Density-matrix bounds for HBeOH as the orbital space grows

The model geometry is linear, with these bond lengths in Å: Be–O 1.39; Be–H1 1.33; O–H2 0.95. H(M) is the Coulomb Hamiltonian of 10 electrons in the 5 highest filled orbitals of restricted Hartree–Fock/cc-pVDZ and the first M − 5 of their MP2 natural virtual orbitals, with 2 inner orbitals (2 a₁) kept full. This finite model is defined by its integrals in double precision, and its lower bounds say nothing about the continuum.

Orbitals (C2v labels; main atomic weights; outer means beyond the valence shells):
1 (a₁): mainly s (σ); O 2s 80%, H2 1s 14%
2 (a₁): σ(Be–O, O–H2); O 2p 75%, H2 1s 16%
3 (b₁), 4 (b₂): O 2pπ
5 (a₁): σ(Be–H1); H1 1s 69%, Be 2s 23%
6 (b₁), 7 (b₂): partly outer O pπ
8 (a₁): σ*(Be–O, O–H2); H2 1s 48%, O 2p 22%
9 (a₁): σ*(Be–O, O–H2); Be 2s 30%, H2 1s 16%, O 2s 13%, non-valence 22%
10 (a₁): σ*(Be–H1); Be 2p 50%, H1 1s 23%

E(M) is its lowest singlet eigenvalue, in millihartree (mEh) from the Hartree–Fock determinant Φ, at −90.7156 hartree. How tight are the lower bounds at M = 7, 8, 9 and 10, and does a bound for one space hold in the next?

Energy bounds are rounded outwards (lower ones down, upper ones up), and the tabulated MP2, CCSD and CCSD(T) energies towards E. The gaps and percentages that follow come from the printed numbers.

⟨H⟩ is linear in the one- and two-electron density matrices (the moments), so its minimum under conditions that every state obeys is a lower bound, here certified in interval arithmetic. The minimizing moments are called the optimum. With annihilators a, occupations n = a†a and their total N, ⟨B†B⟩ ≥ 0 for any linear combination B of monomials aa (D), a†a† (Q) or a†a (G). For aaa (T1) or a†aa (T2), the three-electron terms cancel in ⟨B†B + BB†⟩ ≥ 0. The moments are spin-invariant, and obey the sum rules ⟨X(N − 10)⟩ = ⟨XS_z⟩ = 0 for X = 1 or a†a.

The MP2 occupations of orbitals 6 to 10 are 0.025, 0.025, 0.022, 0.015, 0.0073. Full CI gives the trial states Ψ, which are numerically exact.
M | determinants | totally symmetric singlet functions | distinct moments | E ≤
7 | C(7,5)² = 441 | 60 | 209 | −46.2079
8 | C(8,5)² = 3,136 | 328 | 352 | −84.970
9 | C(9,5)² = 15,876 | 1,436 | 570 | −122.089
10 | C(10,5)² = 63,504 | 5,180 | 890 | −136.693

Lower bounds, each with its gap over the correlation energy −E(M) and its seconds:
M | DQ | DQG | DQG+T1 | DQG+T1+T2
7 | −155.4 (236%, 0.06) | −46.829 (1.3%, 0.2) | −46.690 (1.0%, 0.3) | −46.3259 (0.26%, 1.4)
8 | −505 (494%, 0.1) | −87.03 (2.4%, 0.2) | −86.537 (1.8%, 0.4) | −85.173 (0.24%, 2.5)
9 | −924 (657%, 0.2) | −133.18 (9.1%, 0.3) | −126.03 (3.2%, 0.9) | −122.467 (0.31%, 6.4)
10 | −1285 (840%, 0.5) | −150.00 (9.7%, 0.8) | −141.48 (3.5%, 2.0) | −137.098 (0.30%, 16)

At M = 7 (moments are uncertified), the DQG optimum violates T1, for example on orbitals 3, 4 [O 2pπ] and 6, 7 [partly outer O pπ]. Take B₁ = a₆↑a₄↓a₄↑ and B₂ = a₇↓a₄↑a₃↑ (braces are anticommutators).
rounded mean of | Ψ | DQG
{B₁†, B₁} = n₄↑n₄↓n₆↑ + (1−n₄↑)(1−n₄↓)(1−n₆↑) = 1 − n₄↑ − n₄↓ − n₆↑ + n₄↑n₄↓ + n₄↑n₆↑ + n₄↓n₆↑ | 0.01027 | 0.01067
{B₂†, B₂} = n₃↑n₄↑n₇↓ + (1−n₃↑)(1−n₄↑)(1−n₇↓) | 0.00358 | 0.00329
{B₁†, B₂} = −[n₄↑ + (1−n₄↑)]a†₄↓a†₆↑a₇↓a₃↑ = −a†₄↓a†₆↑a₇↓a₃↑ | 0.00591 | 0.00599
In the last column the cross term's size exceeds the Cauchy–Schwarz limit √(0.01067×0.00329) = 0.00592. For B = 3B₁ − 5B₂, ⟨B†B + BB†⟩ = 9×0.01067 + 25×0.00329 − 30×0.00599 = −0.00142, against 0.00463 in Ψ. Alone, this 2×2 block gives E ≥ −46.822, closing 1.1% of the gap.

At M = 7, the DQG optimum violates T2, for example on orbitals 3, 4 [O 2pπ] and 6, 7 [partly outer O pπ]. Take B₁ = a†₇↓a₆↑a₄↑ and B₂ = a†₄↓a₄↑a₃↑.
rounded mean of | Ψ | DQG
{B₁†, B₁} = n₄↑n₆↑(1−n₇↓) + (1−n₄↑)(1−n₆↑)n₇↓ = n₇↓ + n₄↑n₆↑ − n₄↑n₇↓ − n₆↑n₇↓ | 0.01027 | 0.01061
{B₂†, B₂} = n₃↑n₄↑(1−n₄↓) + (1−n₃↑)(1−n₄↑)n₄↓ | 0.00345 | 0.00321
{B₁†, B₂} = −[n₄↑ + (1−n₄↑)]a†₄↓a†₆↑a₇↓a₃↑ = −a†₄↓a†₆↑a₇↓a₃↑ | 0.00591 | 0.00599
In the last column the cross term's size exceeds the Cauchy–Schwarz limit √(0.01061×0.00321) = 0.00584. For B = B₁ − 2B₂, ⟨B†B + BB†⟩ = 0.01061 + 4×0.00321 − 4×0.00599 = −0.00051, against 0.00043 in Ψ. Alone, this 2×2 block gives E ≥ −46.787, closing 6.8% of the gap.

At M = 8, the DQG optimum violates T1, for example on orbitals 1 [mainly s (σ)], 2 [σ(Be–O, O–H2)], 3, 4 [O 2pπ] and 6, 7 [partly outer O pπ]. Take B₁ = a₄↑a₃↑a₁↑, B₂ = a₇↑a₆↑a₂↑ and B₃ = a₇↑a₆↑a₁↑, with {B₁†, B₂} = 0.
rounded mean of | Ψ | DQG
{B₁†, B₁} = n₁↑n₃↑n₄↑ + (1−n₁↑)(1−n₃↑)(1−n₄↑) = 1 − n₁↑ − n₃↑ − n₄↑ + n₁↑n₃↑ + n₁↑n₄↑ + n₃↑n₄↑ | 0.97899 | 0.97815
{B₂†, B₂} = n₂↑n₆↑n₇↑ + (1−n₂↑)(1−n₆↑)(1−n₇↑) | 0.00821 | 0.00833
{B₃†, B₃} = n₁↑n₆↑n₇↑ + (1−n₁↑)(1−n₆↑)(1−n₇↑) | 0.00205 | 0.00162
{B₁†, B₃} = [n₁↑ + (1−n₁↑)]a†₃↑a†₄↑a₇↑a₆↑ = a†₃↑a†₄↑a₇↑a₆↑ | −0.03686 | −0.03781
{B₂†, B₃} = [n₆↑n₇↑ − (1−n₆↑)(1−n₇↑)]a†₂↑a₁↑ = −(1 − n₆↑ − n₇↑)a†₂↑a₁↑ | 0.00143 | 0.00180
For B = B₁ − 4B₂ + 21B₃, the last column gives ⟨B†B + BB†⟩ = 0.97815 + 16×0.00833 + 441×0.00162 − 42×0.03781 − 168×0.00180 = −0.06457, against 0.22604 in Ψ. Alone, this 3×3 block gains next to nothing.

At M = 8, the DQG optimum violates T2, for example on orbitals 2 [σ(Be–O, O–H2)], 3 [O 2pπ], 6 [partly outer O pπ] and 8 [σ*(Be–O, O–H2)]. Take B₁ = a†₈↓a₆↑a₂↑ and B₂ = a†₈↓a₈↑a₃↑.
rounded mean of | Ψ | DQG
{B₁†, B₁} = n₂↑n₆↑(1−n₈↓) + (1−n₂↑)(1−n₆↑)n₈↓ = n₈↓ + n₂↑n₆↑ − n₂↑n₈↓ − n₆↑n₈↓ | 0.01226 | 0.01332
{B₂†, B₂} = n₃↑n₈↑(1−n₈↓) + (1−n₃↑)(1−n₈↑)n₈↓ | 0.00555 | 0.00490
{B₁†, B₂} = [(1−n₈↓) + n₈↓]a†₂↑a†₆↑a₈↑a₃↑ = a†₂↑a†₆↑a₈↑a₃↑ | 0.00781 | 0.00820
In the last column the cross term's size exceeds the Cauchy–Schwarz limit √(0.01332×0.00490) = 0.00808. For B = 2B₁ − 3B₂, ⟨B†B + BB†⟩ = 4×0.01332 + 9×0.00490 − 12×0.00820 = −0.00102, against 0.00527 in Ψ. Alone, this 2×2 block gains next to nothing.

The best bounds enclose the fall in E at each step. The last two columns name the first trial state that lies below the smaller space's lower bound.
step | at least | at most | undercuts DQG | undercuts DQ
7 → 8 | −46.3259 − (−84.970) = 38.6441 | −46.2079 − (−85.173) = 38.9651 | M = 8 | none here
8 → 9 | −85.173 − (−122.089) = 36.916 | −84.970 − (−122.467) = 37.497 | M = 9 | none here
9 → 10 | −122.467 − (−136.693) = 14.226 | −122.089 − (−137.098) = 15.009 | M = 10 | none here
So a bound does not carry over: the best one for M = 7, 8 or 9 is provably false in the next space.

Floating-point approximations, and the side of E(M) on which the bounds put them:
M | MP2 | CCSD | CCSD(T)
7 | −40.2 above | −45.99 above | −46.113 above
8 | −82.9 above | −84.46 above | −84.61 above
9 | −119.5 above | −121.13 above | −121.51 above
10 | −129.6 above | −135.73 above | −136.08 above
With all 31 virtual orbitals, MP2 gives −236.4.